A moment hierarchy for spins 3/2 on a trivalent cage of 4 quadrilaterals, 4 pentagons and 8 hexagons

All 28 sites have spin s = 3/2. H = Σ J Sᵢ·Sⱼ over 42 bonds:
J = 1 on the path 1–2–…–28, 1–6, 1–8, 2–10, 3–13, 4–14, 5–16, 7–18, 9–20, 11–28, 12–26, 15–25, 17–23, 19–22, 21–28, 24–27
It has 7.2×10¹⁶ states and 8 site symmetries. Enclose its ground-state energy E₀.

Bounds are rounded outwards (lower ones down, upper ones up). Gaps and percentages come from the printed bounds.

Luttinger–Tisza. As a matrix, J + diag(μ) ⪰ 0 for μ = 2.66 on {1,4,8,14,19,22,26,27}, 2.55 on {2,5,9,12,15,18,23,28}, 2.93 on {3,6,7,13,20,21,24,25} and 2.54 on {10,11,16,17}. Then H + ½Σ μSᵢ² is a sum of squares, and E₀ ≥ −½Σ μ s(s+1) = −½(8×2.66×3.75 + 8×2.55×3.75 + 8×2.93×3.75 + 4×2.54×3.75) ≥ −141.15. With s² instead, unentangled states have ⟨H⟩ ≥ −84.69.

Or split H into solvable pieces and their symmetry images, and add up the minima. S(A) sums the spins on the sites A:
  0.5 S₁·S(2,6,8) ≥ −0.5×(3/2)×(9/2 + 1) = −4.125 [8 images]
  0.5 S₂·S(1,3,10) ≥ −0.5×(3/2)×(9/2 + 1) = −4.125 [8 images]
  0.5 S₃·S(2,4,13) ≥ −0.5×(3/2)×(9/2 + 1) = −4.125 [8 images]
  0.5 S₁₀·S(2,9,11) ≥ −0.5×(3/2)×(9/2 + 1) = −4.125; likewise S₁₁·S(10,12,28), S₁₆·S(5,15,17) and S₁₇·S(16,18,23)
Pairs in several pieces get their full J: 2×0.5 = 1 on 1–2, 1–6, 1–8, 2–3, 2–10, 3–13, 10–11 (and pairs equivalent by symmetry). So E₀ ≥ −8×4.125 − 8×4.125 − 8×4.125 − 4×4.125 = −115.5. Luttinger–Tisza's optimum would make 0.5 S₃·S(2,4,13) ≈ −5.5, below its minimum.

Matrix-product states of spin 0 keeping 10, 30, 100 and 300 multiplets (160 s) certify E₀ ≤ −95.18, −98.61, −100.08 and −100.51. From below, minimize ⟨H⟩ over moments that obey ⟨O†O⟩ ≥ 0 for O in a growing span of operators, and two commutator conditions that any ground state meets. Quadratics are Sᵢ·Sⱼ, Sᵢ×Sⱼ and the symmetric traceless tensors SᵢᵃSⱼᵇ (also with i = j). Gaps are relative to the best trial energy, −100.51:
  the identity and the 28 spins, which is Luttinger–Tisza with the best μ (56 moments, <0.1 s): E₀ ≥ −141.05, gap 40%
  + quadratics on the 42 bonds (595 moments, 0.2 s): E₀ ≥ −104.35, gap 3.8%
  + ⟨[H, Sᵢ·Sⱼ×Sₖ]⟩ = 0 on connected sites, where it needs no new moments (595 moments, 0.2 s): no equation qualifies yet, so no gain
  + ⟨[O†, [H, O]]⟩ ≥ 0 on bonds (606 moments, 0.4 s): no gain at this precision
So −3.727 ≤ E₀/28 ≤ −3.589. Entanglement gains at least −84.69 + 100.51 = 15.82, and the enclosure's width, 3.84, is 24% of that.

The quadratics gain 36.7 in reaching −104.35. That bound falls to −110.56 (17% of the gain lost) without Sᵢ·Sⱼ, falls to −138.00 (92% of the gain lost) without Sᵢ×Sⱼ and barely changes without the tensors.

Uncertified mean ⟨Sᵢ·Sⱼ⟩ in the last relaxation (trial state in brackets), for 62 of the 378 pairs:
  distance 1: −2.28 (−2.16) on 8 pairs like 1–2, −2.67 (−2.64) on 8 pairs like 1–6, −2.45 (−2.37) on 4 pairs like 1–8, −2.63 (−2.56) on 8 pairs like 2–3, −2.26 (−2.09) on 8 pairs like 2–10, −2.58 (−2.52) on 4 pairs like 3–13, −2.72 (−2.68) on 2 pairs like 10–11
  distance 2: 1.63 (1.50) on 8 pairs like 1–3
  distance 3: −1.77 (−1.62) on 4 pairs like 1–4
  distance 4: 0.80 (0.74) on 8 pairs like 1–12
The pieces' gap of 15% arises as the trial state's unrounded correlations give 0.5 S₁·S(2,6,8) ≈ −3.59 against −4.125, 0.5 S₂·S(1,3,10) ≈ −3.40 against −4.125, 0.5 S₃·S(2,4,13) ≈ −3.86 against −4.125 and 0.5 S₁₀·S(2,9,11) ≈ −3.44 against −4.125.

With ⟨H⟩ at most the trial energy, quadratics and commutators certify that in any ground state ⟨Sᵢ·Sⱼ⟩, averaged over the 8 pairs like 2–10, is in [−2.92, −1.01], out of [−3.75, 2.25]. Likewise S(S+1) ≤ 131.9, so the total spin is at most 10.